Two-electron density-matrix bounds for HNS with N–H at 1.2 Å, (10e, 8o)

The model geometry is Cs, with these bond lengths in Å: N–S 1.57; N–H 1.03. Angle: H–N–S 109°. From there N–H is set to 1.2 Å, the pieces moving rigidly. H is the Coulomb Hamiltonian of 10 electrons in the 8 natural orbitals of a ¹A′ CASSCF/def2-SVP solution, with 7 inner orbitals (6 a′, 1 a″) kept full. This finite model is defined by its integrals in double precision, and its lower bounds say nothing about the continuum.

Orbitals (Cs labels; main atomic weights):
1 (a′): mainly s; S 3s 77%, N 2s 17%
2 (a′): mixed; N 2s 58%, N 2p 19%
3 (a′): σ(N–S); N 2p 56%, S 3p 40%
4 (a′): σ(N–H); N 2p 57%, H 1s 39%
5 (a″): π(N–S); S 3p 50%, N 2p 49%
6 (a″): π*(N–S); N 2p 50%, S 3p 49%
7 (a′): σ*(N–H); H 1s 56%, N 2p 31%
8 (a′): σ*(N–S); S 3p 46%, N 2p 30%

The determinant Φ with occupations |22222000⟩ lies at −452.2803 hartree. E is H's lowest singlet eigenvalue, in millihartree (mEh) from there, and −E will be called the correlation energy. How closely does each positivity condition bound E, and what does it forbid?

Energy bounds are rounded outwards (lower ones down, upper ones up). The gaps and percentages that follow come from the printed numbers, and are rounded down where marked ≥.

⟨H⟩ is linear in the one- and two-electron density matrices (the moments), so its minimum under conditions that every state obeys is a lower bound, here certified in interval arithmetic. The minimizing moments are called the optimum. With annihilators a, occupations n = a†a and their total N, ⟨B†B⟩ ≥ 0 for any linear combination B of monomials aa (D), a†a† (Q) or a†a (G). For aaa (T1) or a†aa (T2), the three-electron terms cancel in ⟨B†B + BB†⟩ ≥ 0. The moments are spin-invariant, and obey the sum rules ⟨X(N − 10)⟩ = ⟨XS_z⟩ = 0 for X = 1 or a†a. So the 10 electrons form 15 singlet and 30 triplet pairs, and the 6 holes 6 and 9. The 616 distinct moments fill blocks of these sizes.
operators | A′ | A″
D, Q, spin 0 | 24 | 12
D, Q, spin 1 | 16 | 12
G, spin 0 | 40 | 24
G, spin 1 | 40 | 24
T1, spin 1/2 | 94 | 74
T1, spin 3/2 | 26 | 30
T2, spin 1/2 | 288 | 224
T2, spin 3/2 | 120 | 104

H couples Φ by V = 157 mEh to a function with occupations |22220200⟩ that lies Δ = 541 above it, so those two alone reach about Δ/2 − √(V² + Δ²/4) = −42. Full CI (616 ¹A′ functions) gives a state Ψ with the leading weights |22222000⟩ 0.909, |22220200⟩ 0.040, |22202020⟩ 0.015, |22121101⟩ 0.014, |22022002⟩ 0.0050, |22211110⟩ 0.0036 and occupations 1.997, 1.992, 1.968, 1.959, 1.896, 0.111, 0.042, 0.035. Ψ proves E ≤ −123.528 and is numerically exact, so a lower bound's gap to that is its own slack. Among cheaper upper bounds, CISD (76 functions) gives −115.1, CISDT (242 functions) gives −116.0 and CISDTQ (471 functions) gives −123.330.

In the ladder, Pauli caps each spin orbital at one electron. An eigenvalue is the least value of a condition's mean square over B with coefficients of norm 1, and the last column has those below −10⁻⁵ of the next two conditions, at each optimum.
conditions | E ≥ | gap | gap over −E | seconds | eigenvalues
D | −7856 | 7732.472 | 6260% | 0.2 | Q −3.9, G −20
D+Pauli | −5292 | 5168.472 | 4184% | 0.2 | Q −1.0, G −5.9
DQ | −601 | 477.472 | 387% | 0.2 | G −1.2, T1 −0.28
DG | −161.4 | 37.872 | 31% | 0.3 | Q −0.092, T1 −0.077
DQG | −135.15 | 11.622 | 9.4% | 0.6 | T1 −0.0060, T2 −0.0095
DQG+T1 | −130.28 | 6.752 | 5.5% | 1.1 | T2 −0.0041
DQG+T2 | −124.159 | 0.631 | 0.51% | 5.5 | –
DQG+T1+T2 | −124.159 | 0.631 | 0.51% | 6.2 | –

D alone lets orbital 1 [mainly s] hold 4.53 electrons, and Pauli closes 33% of the D gap.

The D+Pauli optimum violates Q, for example on orbitals 3 [σ(N–S)] and 5 [π(N–S)]. For B = a†₃↑a†₅↑, B†B = (1−n₃↑)(1−n₅↑) = 1 − n₃↑ − n₅↑ + n₃↑n₅↑ has the mean 0.004 in Ψ, but −0.695 in that optimum. In all, Q closes 91% of the D+Pauli gap. Imposing this inequality alone gives E ≥ −5265, or 0.6% of the gain from Q. All of Q on these 2 orbitals gives E ≥ −5231, or 1.3% of that gain.

The DQ optimum violates G, for example on orbitals 3 [σ(N–S)], 5 [π(N–S)], 6 [π*(N–S)] and 8 [σ*(N–S)]. Take B₁ = a†₆↑a₅↑, B₂ = a†₅↓a₆↓ and B₃ = a†₃↑a₈↑.
rounded mean of | Ψ | DQ
B₁†B₁ = n₅↑(1−n₆↑) = n₅↑ − n₅↑n₆↑ | 0.943 | 0.836
B₂†B₂ = (1−n₅↓)n₆↓ = n₆↓ − n₅↓n₆↓ | 0.051 | 0.142
B₃†B₃ = (1−n₃↑)n₈↑ = n₈↑ − n₃↑n₈↑ | 0.015 | 0.137
B₁†B₂ = a†₅↑a₆↑a†₅↓a₆↓ = a†₅↑a†₅↓a₆↓a₆↑ | −0.197 | −0.369
B₁†B₃ = a†₅↑a₆↑a†₃↑a₈↑ = −a†₃↑a†₅↑a₈↑a₆↑ | −0.048 | −0.346
B₂†B₃ = a†₆↓a₅↓a†₃↑a₈↑ = −a†₃↑a†₆↓a₈↑a₅↓ | 0.014 | −0.001
For B = B₁ + B₂ + B₃, the last column gives ⟨B†B⟩ = 0.836 + 0.142 + 0.137 − 2×0.369 − 2×0.346 − 2×0.001 = −0.317, against 0.547 in Ψ. In all, G closes 98% of the DQ gap. Imposing this 3×3 block alone gives E ≥ −573, or 6.0% of the gain from G. All of G on these 4 orbitals gives E ≥ −438, or 35% of that gain.

The DG optimum violates Q, for example on orbitals 2 [mixed], 5 [π(N–S)] and 6 [π*(N–S)]. Take B₁ = a†₆↑a†₆↓, B₂ = a†₅↑a†₅↓ and B₃ = a†₂↑a†₂↓.
rounded mean of | Ψ | DG
B₁†B₁ = (1−n₆↑)(1−n₆↓) = 1 − n₆↑ − n₆↓ + n₆↑n₆↓ | 0.934 | 0.898
B₂†B₂ = (1−n₅↑)(1−n₅↓) = 1 − n₅↑ − n₅↓ + n₅↑n₅↓ | 0.042 | 0.042
B₃†B₃ = (1−n₂↑)(1−n₂↓) = 1 − n₂↑ − n₂↓ + n₂↑n₂↓ | 0.003 | 0.010
B₁†B₂ = a₆↓a₆↑a†₅↑a†₅↓ = a†₅↑a†₅↓a₆↓a₆↑ | −0.197 | −0.226
B₁†B₃ = a₆↓a₆↑a†₂↑a†₂↓ = a†₂↑a†₂↓a₆↓a₆↑ | −0.049 | −0.136
B₂†B₃ = a₅↓a₅↑a†₂↑a†₂↓ = a†₂↑a†₂↓a₅↓a₅↑ | 0.011 | −0.005
For B = B₁ + 2B₂ + 2B₃, the last column gives ⟨B†B⟩ = 0.898 + 4×0.042 + 4×0.010 − 4×0.226 − 4×0.136 − 8×0.005 = −0.382, against 0.218 in Ψ. In all, Q closes 69% of the DG gap. Imposing this 3×3 block alone gives E ≥ −157.1, or 16% of the gain from Q. All of Q on these 3 orbitals gives E ≥ −156.6, or 18% of that gain.

The DQG optimum violates T1, for example on orbitals 3 [σ(N–S)], 4 [σ(N–H)], 7 [σ*(N–H)] and 8 [σ*(N–S)]. Take B₁ = a₈↑a₄↓a₄↑ and B₂ = a₇↑a₄↓a₃↑ (braces are anticommutators).
rounded mean of | Ψ | DQG
{B₁†, B₁} = n₄↑n₄↓n₈↑ + (1−n₄↑)(1−n₄↓)(1−n₈↑) = 1 − n₄↑ − n₄↓ − n₈↑ + n₄↑n₄↓ + n₄↑n₈↑ + n₄↓n₈↑ | 0.0307 | 0.0320
{B₂†, B₂} = n₃↑n₄↓n₇↑ + (1−n₃↑)(1−n₄↓)(1−n₇↑) | 0.0044 | 0.0023
{B₁†, B₂} = [n₄↓ + (1−n₄↓)]a†₄↑a†₈↑a₇↑a₃↑ = a†₄↑a†₈↑a₇↑a₃↑ | −0.0097 | −0.0113
In the last column the cross term's size exceeds the Cauchy–Schwarz limit √(0.0320×0.0023) = 0.0086. For B = B₁ + 3B₂, ⟨B†B + BB†⟩ = 0.0320 + 9×0.0023 − 6×0.0113 = −0.0151, against 0.0121 in Ψ. In all, T1 closes 42% of the DQG gap. Imposing this 2×2 block alone gives E ≥ −135.10, or 1.0% of the gain from T1. All of T1 on these 4 orbitals gives E ≥ −134.67, or 9.9% of that gain.

The DQG optimum violates T2, for example on orbitals 4 [σ(N–H)], 5 [π(N–S)], 6 [π*(N–S)] and 7 [σ*(N–H)]. Take B₁ = a†₅↓a₄↓a₄↑ and B₂ = a†₆↓a₇↓a₄↑.
rounded mean of | Ψ | DQG
{B₁†, B₁} = n₄↑n₄↓(1−n₅↓) + (1−n₄↑)(1−n₄↓)n₅↓ = n₅↓ + n₄↑n₄↓ − n₄↑n₅↓ − n₄↓n₅↓ | 0.0640 | 0.0669
{B₂†, B₂} = n₄↑(1−n₆↓)n₇↓ + (1−n₄↑)n₆↓(1−n₇↓) | 0.0051 | 0.0021
{B₁†, B₂} = [n₄↑ + (1−n₄↑)]a†₄↓a†₆↓a₇↓a₅↓ = a†₄↓a†₆↓a₇↓a₅↓ | −0.0145 | −0.0175
In the last column the cross term's size exceeds the Cauchy–Schwarz limit √(0.0669×0.0021) = 0.0119. For B = B₁ + 3B₂, ⟨B†B + BB†⟩ = 0.0669 + 9×0.0021 − 6×0.0175 = −0.0192, against 0.0229 in Ψ. In all, T2 closes 95% of the DQG gap. Imposing this 2×2 block alone gives E ≥ −135.09, or 0.5% of the gain from T2. All of T2 on these 4 orbitals gives E ≥ −134.43, or 6.6% of that gain.

The DQG+T1 optimum violates T2, for example on orbitals 3 [σ(N–S)], 6 [π*(N–S)], 7 [σ*(N–H)] and 8 [σ*(N–S)]. Take B₁ = a†₆↓a₈↑a₆↑, B₂ = a†₇↓a₈↑a₇↑ and B₃ = a†₃↓a₈↑a₃↑.
rounded mean of | Ψ | DQG+T1
{B₁†, B₁} = n₆↑(1−n₆↓)n₈↑ + (1−n₆↑)n₆↓(1−n₈↑) = n₆↓ − n₆↑n₆↓ + n₆↑n₈↑ − n₆↓n₈↑ | 0.0072 | 0.0073
{B₂†, B₂} = n₇↑(1−n₇↓)n₈↑ + (1−n₇↑)n₇↓(1−n₈↑) | 0.0030 | 0.0022
{B₃†, B₃} = n₃↑(1−n₃↓)n₈↑ + (1−n₃↑)n₃↓(1−n₈↑) | 0.0014 | 0.0018
{B₁†, B₂} = [n₈↑ + (1−n₈↑)]a†₆↑a†₇↓a₇↑a₆↓ = a†₆↑a†₇↓a₇↑a₆↓ | −0.0016 | −0.0026
{B₁†, B₃} = [n₈↑ + (1−n₈↑)]a†₃↓a†₆↑a₆↓a₃↑ = a†₃↓a†₆↑a₆↓a₃↑ | 0.0019 | 0.0025
{B₂†, B₃} = [n₈↑ + (1−n₈↑)]a†₃↓a†₇↑a₇↓a₃↑ = a†₃↓a†₇↑a₇↓a₃↑ | 0.0004 | 0.0012
For B = B₁ + 2B₂ − 2B₃, the last column gives ⟨B†B + BB†⟩ = 0.0073 + 4×0.0022 + 4×0.0018 − 4×0.0026 − 4×0.0025 − 8×0.0012 = −0.0067, against 0.0076 in Ψ. In all, T2 closes 91% of the DQG+T1 gap. Imposing this 3×3 block alone gives E ≥ −130.23, or 0.8% of the gain from T2. All of T2 on these 4 orbitals gives E ≥ −130.10, or 2.9% of that gain.

The optima's moments, here and above, are uncertified. In this selection, n with no arrow counts both spins, and S is an orbital's spin.
rounded mean of | Ψ | DQG+T1+T2 | DQG+T1 | DQG | DQ
n₁ | 1.997 | 1.997 | 1.995 | 1.995 | 1.976
n₂ | 1.992 | 1.992 | 1.989 | 1.985 | 1.962
n₃ | 1.968 | 1.967 | 1.963 | 1.962 | 1.725
n₄ | 1.959 | 1.959 | 1.956 | 1.953 | 1.724
n₅ | 1.896 | 1.895 | 1.890 | 1.885 | 1.715
n₆ | 0.111 | 0.112 | 0.122 | 0.134 | 0.329
n₇ | 0.042 | 0.042 | 0.046 | 0.046 | 0.276
n₈ | 0.035 | 0.035 | 0.039 | 0.039 | 0.292
a†₆↑a†₆↓a₅↓a₅↑ | −0.197 | −0.196 | −0.202 | −0.208 | −0.369
a†₇↑a†₇↓a₄↓a₄↑ | −0.126 | −0.126 | −0.129 | −0.136 | −0.273
a†₈↑a†₈↓a₃↓a₃↑ | −0.076 | −0.077 | −0.081 | −0.083 | −0.284
S₃·S₈ | −0.012 | −0.011 | −0.013 | −0.013 | 0.000
S₅·S₆ | −0.012 | −0.011 | −0.011 | −0.010 | −0.002

So −124.159 ≤ E ≤ −123.528. CISD provably holds at least 115.1/135.15 ≥ 85.1% of the correlation energy by DQG, and 115.1/124.159 ≥ 92.7% by DQG+T1+T2.